Delsarte–Yudin and Cohn–Woo three-point bounds for 12 axes on ℝP⁴ with the inverse-cube repulsion 1/r³

N = 12 undirected axes in ℝ⁵ act as classical particles. Two at an angle θ have the distance r = sin θ. The energy E sums 1/r³ over all 66 pairs, and E₀ is its minimum.

Bounds are rounded outwards (lower ones down, upper ones up). The percentages that pairs and triples leave or close come from the printed bounds, and shares of the slack are rounded so that they add up.

With t = cos²θ, a pair has f(t) = 1/(1 − t)^(3/2). The zonal polynomials of ℝP⁴ are P₁ = (5t − 1)/4, P₂ = (21t² − 14t + 1)/8, P₃ = (429t³ − 495t² + 135t − 5)/64, P₄ = (2431t⁴ − 4004t³ + 2002t² − 308t + 7)/128, … By the addition theorem, each structure factor S_k = 1 + (1/6) Σ_pairs P_k(t) is a sum of squares. For h = Σ c_k P_k,
E = 72 c₀ − 6 h(1) + Σ_pairs (f − h) + 6 Σ_(k≥1) c_k S_k,
so E₀ ≥ 72 c₀ − 6 h(1) if h ≤ f and c₁, c₂, … ≥ 0.

Where should h touch f? The uniform moments are ⟨t^j⟩ = 1/5, 3/35, … If S₁ to S_m vanished, a particle's 11 partners would have Σ t^j = 12⟨t^j⟩ − 1 = 7/5, 1/35, … up to j = m. Rule m, the Gauss or Radau quadrature for these sums, puts w partners at each root t of a polynomial. As f's derivatives are nonnegative, its Hermite interpolant there is an h ≤ f. Each has c_k ≥ 0, and proves E₀ ≥ 6 Σ w f. The last column is the rule's own 1 + Σ w P_(m+1)(t), which no real configuration can make negative. All entries are calculated from the unrounded t and w.
m | polynomial | t (w) | f(t) | lower bound | S_(m+1)
1 | 55t − 7 | 0.127 (11) | 1.227 | 80.951 | 0.39
At m = 2 the rule needs w = −58 at t = 0. Rule 1 has S₃ = 1.9, S₄ = 0.37, S₅ = 1.3, S₆ = 1.1, S₇ = 0.74, and nothing negative up to k = 12, so by duality those degrees add nothing.

The tangent at t = 0.13 is, to 5 decimals,
h = 1.23231 + 2.12468(t − 0.13)
= 0.95611 + 2.12468t
= 1.38104 + 1.69974 P₁.
Here f − h = (t − 0.13)² f⁽²⁾(ξ)/2 ≥ 0, h(1) = 3.08078 and E₀ ≥ 80.95.

Rule 1 needs equiangular axes with Σ_z (x·z)(z·y) = (12/5) x·y. Among the 10 triangles on a pair, positive minus negative products of cosines would number (2/5)/√t = 1.1212, so 5.5606 would be positive, which isn't an integer. About one particle, each of its partners would see others at azimuthal cosines 0.263 (×5.561), −0.555 (×4.439), so (from the unrounded values) their structure factors on S³ would start 0, 0, 0.69, 0.23, 2.29, 1.67, −0.28, first negative at k = 7.

For three distinct particles x, y, z let u = x·y, v = x·z, p = y·z − uv and q = (1 − u²)(1 − v²). The zonal polynomials of the azimuths about x become Q₀ = 1, Q₁ = p, Q₂ = (4p² − q)/3, Q₃ = 2p³ − pq, Q₄ = (16p⁴ − 12p²q + q²)/5, Q₅ = (16p⁵ − 16p³q + 3pq²)/3, … Averaged over triples, for i, j of the parity of k, M_k[i, j] = 10⟨u^i v^j Q_k⟩ + ⟨u^(i+j) (1 − u²)^k⟩ is positive semidefinite, by the same addition theorem, and the Gram determinant requires q ≥ p². A semidefinite program adds this up to total degree D, and interval arithmetic verifies its bound.
D | moments | nearest shells t (w) with w > 0.06, uncertified | lower bound | seconds
8 | 14 | 0.13 (11) | no gain | 0.3
12 | 33 | 0.13 (11) | no gain | 0.6
16 | 63 | 0.0003 (0.5), 0.02 (0.2), 0.13 (9.7), 0.16 (0.5) | 81.138 | 2.2
20 | 107 | 0.01 (0.8), 0.14 (10.2) | 81.139 | 4.6

The best of 1000 numerical descents has, numerically, the same distances around every particle. Its pairs lie at t = 0.050 (×18), 0.140 (×12), 0.162 (×36), where f = 1.079, 1.254, 1.304 (at the unrounded t). Its verified energy gives 81.139 ≤ E₀ ≤ 81.432. Random positions average 155.51, so the correlation energy (the amount that the upper bound saves) is 74.08. Pairs alone leave 0.65% of the correlation energy. Triples close 0% of that at D = 8, 0% at D = 12, 38.9% at D = 16 and 39.1% at D = 20, leaving 0.40%.

At D = 16 the gain over pairs (uncertified) falls to 56% without M₁ and 73% without M₂. It stays above 95% without any one of q ≥ p², M₀, M₃, M₄ and M₅. These tests don't cover the other constraints. At D = 20, S₁ to S₃ are 0, 0.42, 1.8 in the relaxed optimum (where 0 means under 10⁻⁴) and 0.0036, 0.46, 1.7 in the trial. On the trial, the certificate's slack comes from penalized triangles (35%), M₇ (32%), M₁ (23%), M₂ (7%) and smaller terms (3%). No pair's slack can exceed the gap, so interval bounds on it show that a ground state has every r in [0.32, 0.39] or [0.56, 1].